Bounding H² instead of H: five Pauli strings on three qubits

Each site has a spin ½ with Pauli matrices X, Y, Z, and a string is a product of these. Enclose the lowest eigenvalue E₀ of
  (a) H = 2Z₁X₂ − X₁Z₂ + 4Z₁Z₂ − 2Z₁Z₃ + 4X₁Z₂Z₃
  (b) H = 3Z₁X₂ + 2X₁Z₂ + 2Z₁Z₂ + Z₁Z₃ − 2X₁Z₂Z₃
  (c) H = Z₁X₂ − X₁Z₂ + Z₁Z₂ + Z₁Z₃ − X₁Z₂Z₃

Bounds, including intermediate ones, are rounded outwards (lower ones down, upper ones up). Percentages come from the rounded numbers as printed.

(a) A sum Σ aP of mutually anticommuting strings squares to Σ a², so it is at least −√(Σ a²). Splitting the terms into such groups,
  −X₁Z₂ − 2Z₁Z₃ ≥ −√(1 + 4) = −√5
  4Z₁Z₂ + 4X₁Z₂Z₃ ≥ −√(16 + 16) = −4√2
  2Z₁X₂ ≥ −2
and E₀ ≥ −2 − 4√2 − √5 ≥ −9.8930.

In H², only commuting pairs leave cross terms:
  2(2Z₁X₂)(−X₁Z₂) = −4Y₁Y₂
  2(2Z₁X₂)(−2Z₁Z₃) = −8X₂Z₃
  2(2Z₁X₂)(4X₁Z₂Z₃) = 16Y₁Y₂Z₃
  2(−X₁Z₂)(4X₁Z₂Z₃) = −8Z₃
  2(4Z₁Z₂)(−2Z₁Z₃) = −16Z₂Z₃
So H² = 41 − 4Y₁Y₂ − 8X₂Z₃ + 16Y₁Y₂Z₃ − 8Z₃ − 16Z₂Z₃.

Grouping again,
  −8X₂Z₃ − 16Z₂Z₃ + 16Y₁Y₂Z₃ ≤ √(64 + 256 + 256) = 24
  −4Y₁Y₂ − 8Z₃ ≤ 12 (term by term)
Thus H² ≤ 77 and E₀ ≥ −√77 ≥ −8.7750.

Squaring once more helps. B = H² − 41 has B² = 656 − 128Z₃ + 64Y₁Y₂Z₃ + 128X₂ − 256Y₁Y₂ + 256Z₂, where
  128X₂ + 256Z₂ − 256Y₁Y₂ ≤ √(16384 + 65536 + 65536) = 384
  −128Z₃ + 64Y₁Y₂Z₃ ≤ 192 (term by term)
so B ≤ 4√77 and E₀ ≥ −8.7236.

For an upper bound, take the state (unnormalized, with Z = 1 on ↑):
  2|↑↑↓⟩ − 2|↑↓↓⟩ + 5|↓↑↓⟩ + 2|↓↓↓⟩ on sites 1, 2 and 3, with ⟨X₁Z₂⟩ = 28/37, ⟨Z₁X₂⟩ = ⟨X₁Z₂Z₃⟩ = −28/37, ⟨Z₁Z₂⟩ = −21/37, ⟨Z₁Z₃⟩ = 21/37
This gives ⟨H⟩ = 2·(−28/37) − 28/37 + 4·(−21/37) − 2·(21/37) + 4·(−28/37) = −322/37 ≤ −8.7027.

Hence −8.7236 ≤ E₀ ≤ −8.7027, a gap of 0.24% of the trial energy's depth below the spectrum's mean (at 0). Numerically (uncertified) E₀ ≈ −8.7082, so the lower bound has 74% of the slack.

(b) Grouping the terms,
  3Z₁X₂ + 2Z₁Z₂ ≥ −√(9 + 4) = −√13
  Z₁Z₃ − 2X₁Z₂Z₃ ≥ −√(1 + 4) = −√5
  2X₁Z₂ ≥ −2
and E₀ ≥ −2 − √5 − √13 ≥ −7.8417.

The cross terms are
  2(3Z₁X₂)(2X₁Z₂) = 12Y₁Y₂
  2(3Z₁X₂)(Z₁Z₃) = 6X₂Z₃
  2(3Z₁X₂)(−2X₁Z₂Z₃) = −12Y₁Y₂Z₃
  2(2X₁Z₂)(−2X₁Z₂Z₃) = −8Z₃
  2(2Z₁Z₂)(Z₁Z₃) = 4Z₂Z₃
So H² = 22 + 12Y₁Y₂ + 6X₂Z₃ − 12Y₁Y₂Z₃ − 8Z₃ + 4Z₂Z₃.

Grouping again,
  6X₂Z₃ + 4Z₂Z₃ − 12Y₁Y₂Z₃ ≤ √(36 + 16 + 144) = 14
  12Y₁Y₂ − 8Z₃ ≤ 20 (term by term)
Thus H² ≤ 56 and E₀ ≥ −2√14 ≥ −7.4834.

Squaring once more helps. B = H² − 22 has B² = 404 − 288Z₃ − 192Y₁Y₂Z₃ − 96X₂ + 192Y₁Y₂ − 64Z₂, where
  −96X₂ − 64Z₂ + 192Y₁Y₂ ≤ √(9216 + 4096 + 36864) = 224
  −288Z₃ − 192Y₁Y₂Z₃ ≤ 480 (term by term)
so B ≤ 2√277 and E₀ ≥ −7.4355.

For an upper bound, take the state:
  5|↑↑↓⟩ − 7|↑↓↓⟩ − 5|↓↑↓⟩ − 4|↓↓↓⟩ on sites 1, 2 and 3, with ⟨X₁Z₂⟩ = −106/115, ⟨Z₁X₂⟩ = −22/23, ⟨Z₁Z₂⟩ = ⟨Z₁Z₃⟩ = −33/115, ⟨X₁Z₂Z₃⟩ = 106/115
This gives ⟨H⟩ = 3·(−22/23) + 2·(−106/115) + 2·(−33/115) − 33/115 − 2·(106/115) = −853/115 ≤ −7.4173.

Hence −7.4355 ≤ E₀ ≤ −7.4173, a gap of 0.25% of the trial energy's depth below the spectrum's mean (at 0). Numerically E₀ ≈ −7.4202, so the lower bound has 84% of the slack.

(c) Grouping the terms,
  −X₁Z₂ + Z₁Z₂ ≥ −√(1 + 1) = −√2
  Z₁Z₃ − X₁Z₂Z₃ ≥ −√(1 + 1) = −√2
  Z₁X₂ ≥ −1
and E₀ ≥ −1 − 2√2 ≥ −3.8285.

The cross terms are
  2(Z₁X₂)(−X₁Z₂) = −2Y₁Y₂
  2(Z₁X₂)(Z₁Z₃) = 2X₂Z₃
  2(Z₁X₂)(−X₁Z₂Z₃) = −2Y₁Y₂Z₃
  2(−X₁Z₂)(−X₁Z₂Z₃) = 2Z₃
  2(Z₁Z₂)(Z₁Z₃) = 2Z₂Z₃
So H² = 5 − 2Y₁Y₂ + 2X₂Z₃ − 2Y₁Y₂Z₃ + 2Z₃ + 2Z₂Z₃.

Grouping again,
  2X₂Z₃ + 2Z₂Z₃ − 2Y₁Y₂Z₃ ≤ √(4 + 4 + 4) = 2√3
  −2Y₁Y₂ + 2Z₃ ≤ 4 (term by term)
Thus H² ≤ 9 + 2√3 and E₀ ≥ −3.5305.

Squaring once more helps. B = H² − 5 has B² = 20 + 8Z₃ − 8Y₁Y₂Z₃ + 8X₂ − 8Y₁Y₂ + 8Z₂, where
  8X₂ + 8Z₂ − 8Y₁Y₂ ≤ √(64 + 64 + 64) = 8√3
  8Z₃ − 8Y₁Y₂Z₃ ≤ 16 (term by term)
so B ≤ 7.061 and E₀ ≥ −3.4729.

For an upper bound, take the state:
  3|↑↑↑⟩ − 3|↑↓↑⟩ + 7|↓↑↑⟩ + 4|↓↓↑⟩ on sites 1, 2 and 3, with ⟨X₁Z₂⟩ = ⟨X₁Z₂Z₃⟩ = 66/83, ⟨Z₁X₂⟩ = −74/83, ⟨Z₁Z₂⟩ = −33/83, ⟨Z₁Z₃⟩ = −47/83
This gives ⟨H⟩ = −74/83 − 66/83 − 33/83 − 47/83 − 66/83 = −286/83 ≤ −3.4457.

Hence −3.4729 ≤ E₀ ≤ −3.4457, a gap of 0.79% of the trial energy's depth below the spectrum's mean (at 0). Numerically E₀ ≈ −3.4495, so the lower bound has 86% of the slack.